Low levels of the field of an exponential charge, bounded by tangent power laws

In the continuum in three dimensions, H = −½∇² + V(r) in atomic units, with V(r) = −1/r + (1/r + 0.02)e^(−0.04r). A level (n,ℓ) has n radial nodes and angular momentum ℓ. Bound (0,0), (0,1), (1,0), (0,2), (1,1), (0,3), (0,4), (1,3) and (3,0), with errors relative to each level's binding energy.

Bounds are rounded outwards (lower ones down, upper ones up). Errors and gaps come from the printed numbers.

Here V′ = 1/r² + (−1/r² − 0.04/r − 0.0008)e^(−0.04r) is positive, and V″ = (2/r³ + 0.08/r² + 0.0016/r + 0.000032)e^(−0.04r) − 2/r³. If V is a convex function of h(r), each tangent c + a h lies below V and bounds every level from below, by min–max. Concavity gives upper bounds. Any contact radius t is valid. The tables round the best t, and give the tangent's a and c, the level in the potential a h, and the bound that results. Errors are measured from the middle of the node count's intervals, in the last table.

For h = −1/r, rV″ + 2V′ = 0.000032r e^(−0.04r) is positive, so V is convex in h. Then a = 1 + (−1 − 0.04t − 0.0008t²)e^(−0.04t) and c = −0.0008(25 + t)e^(−0.04t). The Coulomb levels give E ≥ c − 0.5a²/N², with N = n + ℓ + 1. This is best where t³V′ = t + (−t − 0.04t² − 0.0008t³)e^(−0.04t) equals N².
level | N | t | a | c | level of a h | lower | error
(0,0) | 1 | 20 | 0.047423 | −0.0161758 | −0.0011245 | −0.01731 | 6.0%
(0,1) | 2 | 31 | 0.1293 | −0.012964 | −0.002090 | −0.01506 | 5.4%
(1,0) | 2 | 31 | 0.1293 | −0.01296 | −0.00209 | −0.0151 | 18%
(0,2) | 3 | 41 | 0.2270 | −0.010242 | −0.002863 | −0.01311 | 5.0%
(1,1) | 3 | 41 | 0.2270 | −0.010242 | −0.002863 | −0.0132 | 17%
(0,3) | 4 | 50 | 0.32332 | −0.008120 | −0.003267 | −0.01139 | 4.6%
(0,4) | 5 | 59 | 0.4198 | −0.006345 | −0.003525 | −0.00987 | 4.2%
(1,3) | 5 | 59 | 0.4198 | −0.006345 | −0.003525 | −0.00987 | 14%
(3,0) | 4 | 50 | 0.32332 | −0.008120 | −0.003267 | −0.01139 | 40%

For h = r², rV″ − V′ = (3/r² + 0.12/r + 0.0024 + 0.000032r)e^(−0.04r) − 3/r² is negative, so V is concave in h. Then a = 0.5/t³ − 0.0004(1250 + 50t + t²)e^(−0.04t)/t³ and c = (1.5/t + 0.04 + 0.0004t)e^(−0.04t) − 1.5/t. The oscillator gives E ≤ c + M√(0.5a), with M = 4n + 2ℓ + 3. This is best where t³V′ = t + (−t − 0.04t² − 0.0008t³)e^(−0.04t) equals 0.25M².
level | M | t | a | c | level of a h | upper | error
(0,0) | 3 | 26 | 2.498×10⁻⁶ | −0.019487 | 0.003353 | −0.01613 | 1.2%
(0,1) | 5 | 36 | 1.889×10⁻⁶ | −0.018906 | 0.004859 | −0.01404 | 1.7%
(1,0) | 7 | 45 | 1.478×10⁻⁶ | −0.018236 | 0.006018 | −0.01221 | 4.4%
(0,2) | 7 | 45 | 1.478×10⁻⁶ | −0.018236 | 0.006018 | −0.01221 | 2.2%
(1,1) | 9 | 54 | 1.164×10⁻⁶ | −0.017470 | 0.006866 | −0.01060 | 6.0%
(0,3) | 9 | 54 | 1.164×10⁻⁶ | −0.017470 | 0.006866 | −0.01060 | 2.7%
(0,4) | 11 | 64 | 8.993×10⁻⁷ | −0.016554 | 0.007376 | −0.00917 | 3.2%
(1,3) | 13 | 74 | 7.006×10⁻⁷ | −0.015613 | 0.007694 | −0.00791 | 9.0%
(3,0) | 15 | 85 | 5.376×10⁻⁷ | −0.014588 | 0.007777 | −0.00681 | 16%

A validated node count gives the true levels. They are shown with the gap between the best bounds above, the uncertified mean radius, and the local power 1 + rV″/V′ there:
level | E between | envelope gap | ⟨r⟩ | power
(0,0) | −0.016328 and −0.016327 | 7.2% | 24.8 | 1.30
(0,1) | −0.014288 and −0.014287 | 7.1% | 35.1 | 1.03
(1,0) | −0.012776 and −0.012775 | 23% | 43.7 | 0.82
(0,2) | −0.012488 and −0.012487 | 7.2% | 44.8 | 0.79
(1,1) | −0.011273 and −0.011272 | 23% | 53.5 | 0.60
(0,3) | −0.010893 and −0.010892 | 7.3% | 54.3 | 0.58
(0,4) | −0.009476 and −0.009475 | 7.4% | 64.0 | 0.38
(1,3) | −0.008693 and −0.008692 | 23% | 73.8 | 0.19
(3,0) | −0.008111 and −0.008110 | 56% | 83.4 | 0.02

Of the eight steps between these levels in order of energy, the envelopes prove (0,0) < (0,1) and (0,3) < (0,4). Convexity in −1/r itself (Baumgartner–Grosse–Martin) puts (1,0) above (0,1), (1,1) above (0,2) and (1,3) above (0,4), in fact by 0.0015, 0.0012 and 0.00078. Concavity in r² puts (1,0) below (0,2) and (1,1) below (0,3), in fact by 0.00029 and 0.00038.